⁶¹Zn in the f7/2–p3/2 shell model with a Gaussian force, spin 5/2

⁶¹Zn is modelled as ten protons and eleven neutrons outside an inert ⁴⁰Ca core, in the finite basis of the orbits 0f7/2 and 1p3/2 at ε = 0 and 2.1 MeV. They interact only through the force v exp(−r₁₂²/(0.6 b)²), for oscillator orbitals of length b, with v = −72, −48, −12 and 30 MeV in triplet-even, singlet-even, triplet-odd and singlet-odd states. Bound E, the lowest of the 14 levels with spin I = 5/2.

After allowing for any numerical error, bounds are rounded outwards (lower ones down, upper ones up). Gaps come from the printed numbers.

Diagonal elements of the interaction V, in MeV:
f7/2–f7/2, J = 0…7: −1.48, −0.89, −0.48, −0.54, −0.25, −0.61, −0.17, −1.36
f7/2–p3/2, J = 2…5: −0.43, −0.63, −0.09, −1.27 (T = 0) and −0.62, −0.08, −0.22, −0.07 (T = 1)
p3/2–p3/2, J = 0…3: −1.07, −0.84, −0.33, −1.24
Between J = 0 pairs in f7/2, p3/2, V ≈ [−1.48, −0.53; −0.53, −1.07].

Average over all determinants of protons (f7/2)⁸ (p3/2)², neutrons (f7/2)⁸ (p3/2)³. Pair counts times means of the unrounded V, isospin 0 then 1, are 36·(−0.9313) + 84·(−0.2963) for f7/2–f7/2, 20·(−0.6639) + 60·(−0.1994) for f7/2–p3/2 and 3.75·(−1.1192) + 6.25·(−0.4538) for p3/2–p3/2. With Σε = 10.5, this centroid, taken without regard to spin, is −80.19.

H is the sum over 210 pairs of V + (ε₁ + ε₂)/20, whose lowest eigenvalues, with their (J, T), are at least −1.788 (0, 1), −1.462 (5, 0), −1.360 (7, 0) and −1.344 (3, 0). So E ≥ 210·(−1.788) ≥ −375.48. By Sasaki's bound one pair state holds at most (21 − 1)/2 = 10 pairs, so filling the multiplets gives E ≥ 30·(−1.788) + 110·(−1.462) + 70·(−1.360) ≥ −309.66.

Minimizing ⟨H⟩ over two-body density matrices that obey necessary conditions gives a lower bound. Coupled to good angular momentum, the matrix has 30 entries, with ⟨I²⟩ = 35/4 (which fixes the spin only on average) and ⟨T²⟩ ≥ 3/4. D, Q and G require ⟨O†O⟩ ≥ 0 for O = aa, a†a† and a†a, and T1 and T2 require ⟨O†O + OO†⟩ ≥ 0 for a†a†a† and a†a†a, in blocks labelled by the rank and isospin of O. Where a row's optimum clearly violates a block not yet imposed, one is named.
conditions | blocks, largest size | E ≥ | gap | violated eigenvalue | time
D | 12, 3 | −283.44 | 10990% | G(1, 0): −23 | 10 ms
DQ | 24, 3 | −81.60 | 79% | G(3, 0): −0.0058 | 20 ms
DG | 28, 4 | −83.53 | 184% | Q(4, 0): −0.17 | 30 ms
DQG | 40, 4 | −81.59 | 79% | T2(3/2, 1/2): −0.17 | 30 ms
+T1 | 58, 12 | −81.53 | 76% | T2(3/2, 1/2): −0.13 | 70 ms
+T2 | 79, 34 | −81.25 | 61% | – | 0.2 s
From above, diagonalization (71 states, 80 ms) gives −80.13. So −81.25 ≤ E ≤ −80.13 MeV, with the lower bound from the +T2 row, whose own certificate isn't printed. Gaps to that upper bound are shares of 1.85 MeV, the depth of V's lowest eigenvalue.

In the trial state, the DQG certificate's squares make up its gap of 1.46 MeV (G 53%, Q 47%). Of its 16 G blocks, this matters most. Listed, from unrounded values, are the lowest eigenvalue at the DQ optimum, the MeV lost if the block is dropped, its squares' value in the trial state, and the main transitions in its leading square.
block | eigenvalue | loss | value | transitions
(3, 0) | −0.01 | 0.011 | 0.76 | 51% p3/2→p3/2, 47% p3/2→f7/2

The orbits' occupations (uncertified), and the number of pairs in the fullest J = 0 isotriplet:
optimum | f7/2 | p3/2 | pairs
DQ | 15.81 | 5.19 | 3.12
DQG | 15.83 | 5.17 | 3.11
+T1 | 15.73 | 5.27 | 3.18
+T2 | 15.74 | 5.26 | 3.07
diagonalization | 15.98 | 5.02 | 2.99

With ⟨H⟩ ≤ −80.13 added, the last rung proves that the lowest state has, on average, 14.77 to 16.00 nucleons in f7/2 and 4.99 to 6.23 in p3/2.